Building a superpotential for a Green–Sellin–Zachor potential, one function at a time

In the continuum in three dimensions, H = −½∇² + V(r) in atomic units, with V(r) = −(1 + 12/(1 + 1.5(e^(2r) − 1)))/r. Bound the lowest level E with ℓ = 2 and with ℓ = 4 by factorizing H. Errors are relative to the binding energy.

Bounds are rounded outwards (lower ones down, upper ones up). Errors come from the printed numbers, unless stated otherwise.

For ℓ = 2 and any φ(r), let A = d/dr − 3/r + φ. On reduced radial functions H = ½A†A + L, where L = V + ½(φ′ + 6φ/r − φ²), so E ≥ inf L (Barta), as A†A ≥ 0. If the solution of Au = 0 has a finite norm and energy, it gives the upper bound ⟨L⟩. Maximizing inf L is a convex problem. Of 27 candidate terms, each step adds the one that does best and can be rounded and proved in interval arithmetic, with near ties going to the shorter formula. A few of the others, picked by rank, are compared with it, using unrounded and uncertified optima. The tables give each step's bounds, L at a few radii, and the time to round and prove the lower bound. Errors are measured from the middle of the node count's interval.

1. Alone, 1/r leaves an error of 43%. Using 1/√r instead would make it 1.1 times as large, and using e^(−0.5r) instead would make it 3.4 times as large. With φ = 2.5/r, L = 3.125/r² − 1/r − 12/(r(1.5e^(2r) − 0.5)) ≥ −0.0801, tightest at r ≈ 6.3.
2. Adding r e^(−0.05r) removes 92% of the error. That gain would be 98% as large with r e^(−0.0025r²), 81% with a constant and 54% with 1/√r. With φ = 1.2/r + 0.0372r e^(−0.05r), L = 2.28/r² − 1/r + 0.08556e^(−0.05r) − 0.00093r e^(−0.05r) − 0.00069192r²e^(−0.1r) − 12/(r(1.5e^(2r) − 0.5)) ≥ −0.0578, tightest at r ≈ 6.1 and 17.
3. Adding e^(−0.5r) removes 52% of the error. That gain would be 56% as large with r/√(400 + r²), 54% with r/(2500 + r²) and 26% with 1/√r. With φ = 1.33/r + 0.0349r e^(−0.05r) − 0.38e^(−0.5r), L = 2.44055/r² − 1/r + 0.075733e^(−0.05r) − 0.0008725r e^(−0.05r) − 0.000609005r²e^(−0.1r) − 0.6346e^(−0.5r)/r + 0.095e^(−0.5r) + 0.013262r e^(−0.55r) − 0.0722e^(−r) − 12/(r(1.5e^(2r) − 0.5)) ≥ −0.05678, tightest at r ≈ 7.2 and 14.
4. Adding e^(−0.05r) removes 86% of the error. That gain would be 96% as large with 1/(20 + r). With φ = 1.87/r + 0.0371r e^(−0.05r) − 1.018e^(−0.5r) − 0.1145e^(−0.05r), φ′ = −1.87/r² + 0.001855(20 − r)e^(−0.05r) + 0.509e^(−0.5r) + 0.005725e^(−0.05r) and L ≥ −0.05597, tightest at r ≈ 3.9, 8.0 and 15.

A validated node count gives −0.055834 < E < −0.055833.
step | lower | error | upper | error | L(3) | L(6.4) | L(9.9) | L(14) | L(20) | time
1 | −0.0801 | 43% | u ∉ L² | – | 0.0073 | −0.0800 | −0.0691 | −0.0555 | −0.0422 | 10 ms
2 | −0.0578 | 3.5% | u ∉ L² | – | −0.0200 | −0.0577 | −0.0564 | −0.0572 | −0.0571 | 20 ms
3 | −0.05678 | 1.7% | u ∉ L² | – | −0.03186 | −0.05666 | −0.05661 | −0.05674 | −0.05542 | 60 ms
4 | −0.05597 | 0.24% | u ∉ L² | – | −0.05498 | −0.05590 | −0.05591 | −0.05595 | −0.05521 | 0.1 s

Refitting without one term multiplies the final unrounded error by 300 (1/r), 81 (r e^(−0.05r)), 11 (e^(−0.5r)) and 6.9 (e^(−0.05r)). At step 4 the dual optimum (uncertified), the lowest-energy distribution that these terms can't rule out, puts probabilities 0.0004, 0.0755, 0.5437 and 0.3804 at r ≈ 0.997, 3.87, 8.07 and 15.0. Its ⟨r⟩ ≈ 10.4 and ⟨V⟩ ≈ −0.113 compare with the true 10.4 and −0.113.

For ℓ = 4, L = V + ½(φ′ + 10φ/r − φ²).

1. Alone, 1/√r leaves an error of 11%. Using 1/r instead would make it 2.2 times as large, and using e^(−0.2r) instead would make it 10 times as large. With φ = 1/√r, L = 4.75/r^(3/2) − 1.5/r − 12/(r(1.5e^(2r) − 0.5)) ≥ −0.0222, tightest at r ≈ 23. Here u = r⁵ exp(−2√r).
2. Adding 1/(5 + r) removes 91% of the error. That gain would be 97% as large with e^(−0.05r). With φ = 2.36/√r − 8.18/(5 + r), L = 11.21/r^(3/2) − 3.7848/r − 40.9/(r(5 + r)) + 19.3048/(√r (5 + r)) − 29.3662/(5 + r)² − 12/(r(1.5e^(2r) − 0.5)) ≥ −0.0202, tightest at r ≈ 9.7 and 27. Here u = r⁵ (5 + r)^(8.18) exp(−4.72√r).
3. Adding r/√(10000 + r²) removes 94% of the error. That gain would be 99% as large with r e^(−0.05r). With φ = 1.88/√r − 5.966/(5 + r) + 0.0954r/√(10000 + r²), φ′ = −0.94/r^(3/2) + 5.966/(5 + r)² + 954/(10000 + r²)^(3/2) and L ≥ −0.020013, tightest at r ≈ 17 and 32.

A validated node count gives −0.020000006 < E < −0.020000005.
step | lower | error | upper | error | L(10) | L(19) | L(27) | L(36) | L(50) | time
1 | −0.0222 | 11% | −0.01904 | 4.8% | 0.0002 | −0.0216 | −0.0217 | −0.0197 | −0.0166 | 20 ms
2 | −0.0202 | 1.0% | −0.019987 | 0.065% | −0.02019 | −0.01999 | −0.02019 | −0.01994 | −0.01893 | 50 ms
3 | −0.020013 | 0.065% | −0.01999957 | 0.0022% | −0.019274 | −0.020011 | −0.020011 | −0.020012 | −0.020008 | 80 ms

At step 3 the dual optimum (uncertified), the lowest-energy distribution that these terms can't rule out, puts probabilities 0.351, 0.646 and 0.003 at r ≈ 17.3, 32.8 and 56.8. Its ⟨r⟩ ≈ 27.4 and ⟨V⟩ ≈ −0.0400 compare with the true 27.5 and −0.0400.